Frustrating spins 1/2 and 1 on a square cupola

Sites 1…9, 11 have spin s = 1/2; sites 10, 12 have spin s = 1. H = Σ J Sᵢ·Sⱼ over 20 bonds:
J = 1 on 1–8, 1–9, 2–3, 2–9, 3–10, 4–5, 4–10, 5–11, 6–7, 6–11, 7–12, 8–12, 9–10, 9–12, 10–11, 11–12
J = x on 1–2, 3–4, 5–6, 7–8
As x rises from 0, bound the first point x* at which the ground state's total spin changes.

Bounds are rounded outwards (lower ones down, upper ones up), and the intercepts and slopes of the states' lines are rounded up. Percentages come from the printed bounds.

Write H = A + xB. For x ≤ 0, Lieb–Mattis applies to the sublattices {1,2,5,6,10,12} and {3,4,7,8,9,11}, of spins 4×1/2 + 2×1 = 4 and 6×1/2 = 3, so S = 1. Let E be the lowest energy with S = 1, and F that of the other 7 sectors. Certified diagonalization (0.2 s) gives, at x = 0:
S | multiplets | energy ≥ | slope ⟨B⟩ ≤
0 | 207 | −7.696 | 0.860
1 | 497 | −8.512 | 0.778
2 | 526 | −7.453 | 0.888
3 | 364 | −5.996 | 0.965
4 | 174 | −4.071 | 0.993
The 3 sectors left out have energy ≥ −1.662.

Split B into solvable pieces:
  S₁·S₂ ≥ −(1/2)×(1/2 + 1) = −0.75; likewise S₅·S₆
  S₃·S₄ ≥ −(1/2)×(1/2 + 1) = −0.75; likewise S₇·S₈
So B ≥ −2×0.75 − 2×0.75 = −3. By Weyl, F ≥ −7.696 − 3x while E's state at x = 0 gives E ≤ −8.511 + 0.778x, so x* ≥ 0.815/3.778 ≥ 0.215.

E and F are concave, so they lie above their chords and below their states' lines ⟨A⟩ + x⟨B⟩. The spin holds while one of E's lines is under F's chords, and has changed once one of F's lines is under E's chords. A coarse scan first finds the spin changed at x = 1.5, so start there.
x = 1.5: E ≥ −8.171 with line −6.044 − 1.417x, and F ≥ −8.31 (S = 0) with line −6.214 − 1.396x.
  −8.511 + 0.778x minus F's chord is −0.815 at 0 and 0.966 at 1.5, so x* ≥ 1.5×0.815/1.781 ≥ 0.68.
  −6.214 − 1.396x minus E's chord is 2.298 at 0 and −0.137 at 1.5, so x* ≤ 1.5×2.298/2.435 ≤ 1.42.
x = 1: E ≥ −7.95 with line −8.12 + 0.172x, and F ≥ −7.801 (S = 0) with line −7.529 − 0.271x.
  [0, 1] is safe: at worst, at 1, −7.948 < −7.801.
  −8.12 + 0.172x minus F's chord is −0.147 at 1 and 0.448 at 1.5, so x* ≥ 1 + 0.5×0.147/0.595 ≥ 1.12.
  −6.214 − 1.396x minus E's chord is 0.34 at 1 and −0.137 at 1.5, so x* ≤ 1 + 0.5×0.34/0.477 ≤ 1.36.
x = 1.2: E ≥ −7.95 with line −7.7 − 0.206x, and F ≥ −7.949 (S = 0) with line −6.756 − 0.993x.
  −7.7 − 0.206x minus F's chord is −0.105 at 1 and 0.0018 at 1.2, so x* ≥ 1 + 0.2×0.105/0.1068 ≥ 1.196.
  −6.756 − 0.993x minus E's chord is 0.0024 at 1.2 and −0.0745 at 1.5, so x* ≤ 1.2 + 0.3×0.0024/0.0769 ≤ 1.210.
x = 1.198: E ≥ −7.9487 with line −7.7068 − 0.2018x, and F ≥ −7.9464 (S = 0) with line −6.7596 − 0.9905x.
  [1, 1.198] is safe: at worst, at 1.198, −7.948 < −7.947.
  −7.7068 − 0.2018x minus F's chord is −0.0021564 at 1.198 and 0.00004 at 1.2, so x* ≥ 1.198 + 0.002×0.0021564/0.0021964 ≥ 1.1999.
  −6.7596 − 0.9905x minus E's chord is 0.0018 at 1.2 and −0.07435 at 1.5, so x* ≤ 1.2 + 0.3×0.0018/0.07615 ≤ 1.2071.

So 1.1999 ≤ x* ≤ 1.2071. The width is 0.60% of the lower end, and Weyl's bound reached 18% of that end. Classical spins start to cant near 0.691. Further diagonalization finds a ground state with S = 0 at x = 1.21 and 1.5; S = 1 at x = 2, 3, 5 and 10.